The order of the low levels of two electrons on charges 1/2, 1/2, 1, 1/2 and 1/2 (trigonal bipyramid, R = 3 bohr)

Two electrons move in the continuum around fixed point charges: X(1) and X(2) are the poles of a trigonal bipyramid with every edge R, and X(3), X(4) and X(5) go round its equator, where R = 3. In atomic units Ĥ = h₁ + h₂ + 1/r₁₂, with h = −∇²/2 − (1/2)/r_X(1) − (1/2)/r_X(2) − 1/r_X(3) − (1/2)/r_X(4) − (1/2)/r_X(5). Energies omit the Coulomb energy among the centres, 5·(1/4)/3 + 4·(1/2)/3 + (1/4)/4.899 ≈ 1.134. The point group is C2v, with X(1) at (0, 2.45, −0.29), X(3) at (0, 0, 1.44) and X(4) at (1.50, 0, −1.15) and the others placed by symmetry. Levels are numbered 1¹A₁, 2¹A₁, … in each sector. How much of their order can be proved?

Bounds are rounded outwards (lower ones down, upper ones up). Gaps come from the printed numbers.

The states of h below −0.215 are counted by the eigenvalues above 1 of its Birman–Schwinger kernel. Expanding that in 1425 Sturmians, with a bound on the rest, shows that eigenvalue number 30 is at most 0.947, so there are only 29: 12×a₁ + 7×b₂ + 7×b₁ + 3×a₂. Gaussian orbitals |i⟩ approximate those, and 4×a₁ + 2×b₂ + b₁ + a₂ more allow for correlation. Bounds on their residuals prove h ≥ Σ eᵢ|i⟩⟨i| − 0.215(1 − P), where P projects on all 37. These are the main ones used below, with their radius about the centre of charge, their mean inverse distance from each kind of centre (which shows where they sit) and their e:

orbital | √⟨r²⟩ | ⟨1/r_X(1)⟩ | ⟨1/r_X(3)⟩ | ⟨1/r_X(4)⟩ | e
1a₁ | 1.94 | 0.37 | 0.88 | 0.41 | −1.2141
2a₁ | 2.55 | 0.35 | 0.59 | 0.47 | −0.8661
1b₂ | 2.92 | 0.49 | 0.37 | 0.34 | −0.7938
1b₁ | 2.87 | 0.31 | 0.36 | 0.48 | −0.7421
3a₁ | 3.8 | 0.39 | 0.33 | 0.30 | −0.5772
4a₁ | 4.2 | 0.29 | 0.31 | 0.29 | −0.5115
2b₁ | 4.1 | 0.24 | 0.32 | 0.31 | −0.4671
2b₂ | 4.2 | 0.28 | 0.30 | 0.26 | −0.4668
5a₁ | 4.3 | 0.25 | 0.29 | 0.30 | −0.4595
1a₂ | 4.4 | 0.27 | 0.25 | 0.27 | −0.4480

Without repulsion a configuration has its bare energy, the sum of its e. A state with an electron outside P is only known to lie above −1.2141 − 0.215 = −1.4291, a ceiling on every bound from these orbitals. Bazley's projection restores part of the repulsion: by Cauchy–Schwarz, 1/r₁₂ is at least the operator that is (Q r₁₂ Q)⁻¹ on a set Q of configurations and 0 elsewhere, so that replacement lowers every level. Here Q holds all 1369 products, and the true Ĥ in the same space gives upper bounds (51 s). Each gap is relative to the level's distance below the one-electron ion at −1.214.

level | leading configuration (uncertified) | its bare energy | lower | upper | gap
1¹A₁ | (1a₁)² 85% | −1.2141 − 1.2141 = −2.4282 | −1.968 | −1.953 | 2.0%
1³A₁ | 1a₁ 2a₁ 96% | −1.2141 − 0.8661 = −2.0802 | −1.771 | −1.766 | 0.91%
1³B₂ | 1a₁ 1b₂ 96% | −1.2141 − 0.7938 = −2.0079 | −1.713 | −1.707 | 1.2%
1³B₁ | 1a₁ 1b₁ 95% | −1.2141 − 0.7421 = −1.9562 | −1.661 | −1.653 | 1.8%
1¹B₂ | 1a₁ 1b₂ 87% | −1.2141 − 0.7938 = −2.0079 | −1.656 | −1.643 | 3.0%
2¹A₁ | 1a₁ 2a₁ 71% | −1.2141 − 0.8661 = −2.0802 | −1.640 | −1.620 | 4.9%
1¹B₁ | 1a₁ 1b₁ 85% | −1.2141 − 0.7421 = −1.9562 | −1.614 | −1.601 | 3.4%
2³A₁ | 1a₁ 3a₁ 87% | −1.2141 − 0.5772 = −1.7913 | −1.534 | −1.529 | 1.6%
3¹A₁ | 1a₁ 3a₁ 74% | −1.2141 − 0.5772 = −1.7913 | −1.519 | −1.510 | 3.0%
3³A₁ | 1a₁ 4a₁ 77% | −1.2141 − 0.5115 = −1.7256 | −1.486 | −1.479 | 2.6%
4¹A₁ | 1a₁ 4a₁ 68% | −1.2141 − 0.5115 = −1.7256 | −1.479 | −1.471 | 3.1%
4³A₁ | 1a₁ 5a₁ 73% | −1.2141 − 0.4595 = −1.6736 | −1.452 | −1.446 | 2.6%
5¹A₁ | 1a₁ 5a₁ 66% | −1.2141 − 0.4595 = −1.6736 | −1.450 | −1.443 | 3.1%
2¹B₂ | 1a₁ 2b₂ 70% | −1.2141 − 0.4668 = −1.6809 | −1.447 | −1.441 | 2.6%
2³B₂ | 1a₁ 2b₂ 78% | −1.2141 − 0.4668 = −1.6809 | −1.446 | −1.441 | 2.2%
1¹A₂ | 1a₁ 1a₂ 82% | −1.2141 − 0.4480 = −1.6621 | −1.440 | −1.435 | 2.3%
1³A₂ | 1a₁ 1a₂ 84% | −1.2141 − 0.4480 = −1.6621 | −1.439 | −1.434 | 2.3%
2³B₁ | 1a₁ 2b₁ 80% | −1.2141 − 0.4671 = −1.6812 | −1.439 | −1.433 | 2.7%
2¹B₁ | 1a₁ 2b₁ 70% | −1.2141 − 0.4671 = −1.6812 | −1.438 | −1.432 | 2.8%

The same calculation puts every other level at −1.430 or above, so exactly 10·1 + 9·3 = 37 states lie lower, counting each level's spin and spatial degeneracy. The proved order is 1¹A₁ < 1³A₁ < 1³B₂ < {1³B₁, 1¹B₂} < 2¹A₁ < 1¹B₁ < 2³A₁ < 3¹A₁ < {3³A₁, 4¹A₁} < {4³A₁, 5¹A₁, 2¹B₂, 2³B₂} < {1¹A₂, 1³A₂, 2³B₁, 2¹B₁}, with overlapping enclosures in braces. Repulsion puts 1³B₁ below 2¹A₁, although 1a₁ 1b₁ starts 0.1240 above 1a₁ 2a₁.

Separate Temple–Lehmann bounds with correlated Gaussians narrow 1¹A₁ to [−1.9561992, −1.9561120], 1³A₁ to [−1.767403, −1.767233], 1³B₂ to [−1.708366, −1.708236] and 2¹A₁ to [−1.6271, −1.6245].

Where one configuration makes up at least half of both a triplet and a singlet of the same symmetry, the best of these enclosures test Hund's rule. The means are those of the pure configuration in each spin:

configuration | levels | ⟨r₁₂⟩ | ⟨1/r₁₂⟩ | singlet − triplet | lower level
1a₁ 2a₁ | 1³A₁, 2¹A₁ | 3.42, 2.60 | 0.332, 0.538 | [0.140133, 0.142903] | triplet
1a₁ 1b₂ | 1³B₂, 1¹B₂ | 3.57, 2.97 | 0.320, 0.426 | [0.052236, 0.065366] | triplet
1a₁ 1b₁ | 1³B₁, 1¹B₁ | 3.55, 3.04 | 0.323, 0.419 | [0.039, 0.060] | triplet
1a₁ 3a₁ | 2³A₁, 3¹A₁ | 4.00, 3.89 | 0.287, 0.341 | [0.010, 0.024] | triplet
1a₁ 4a₁ | 3³A₁, 4¹A₁ | 4.30, 4.20 | 0.273, 0.317 | [0.000, 0.015] | undecided
1a₁ 5a₁ | 4³A₁, 5¹A₁ | 4.58, 4.53 | 0.258, 0.287 | [−0.004, 0.009] | undecided
1a₁ 2b₂ | 2³B₂, 2¹B₂ | 4.30, 4.22 | 0.274, 0.303 | [−0.006, 0.005] | undecided
1a₁ 1a₂ | 1³A₂, 1¹A₂ | 4.52, 4.49 | 0.255, 0.269 | [−0.006, 0.004] | undecided
1a₁ 2b₁ | 2³B₁, 2¹B₁ | 4.15, 4.07 | 0.283, 0.314 | [−0.005, 0.007] | undecided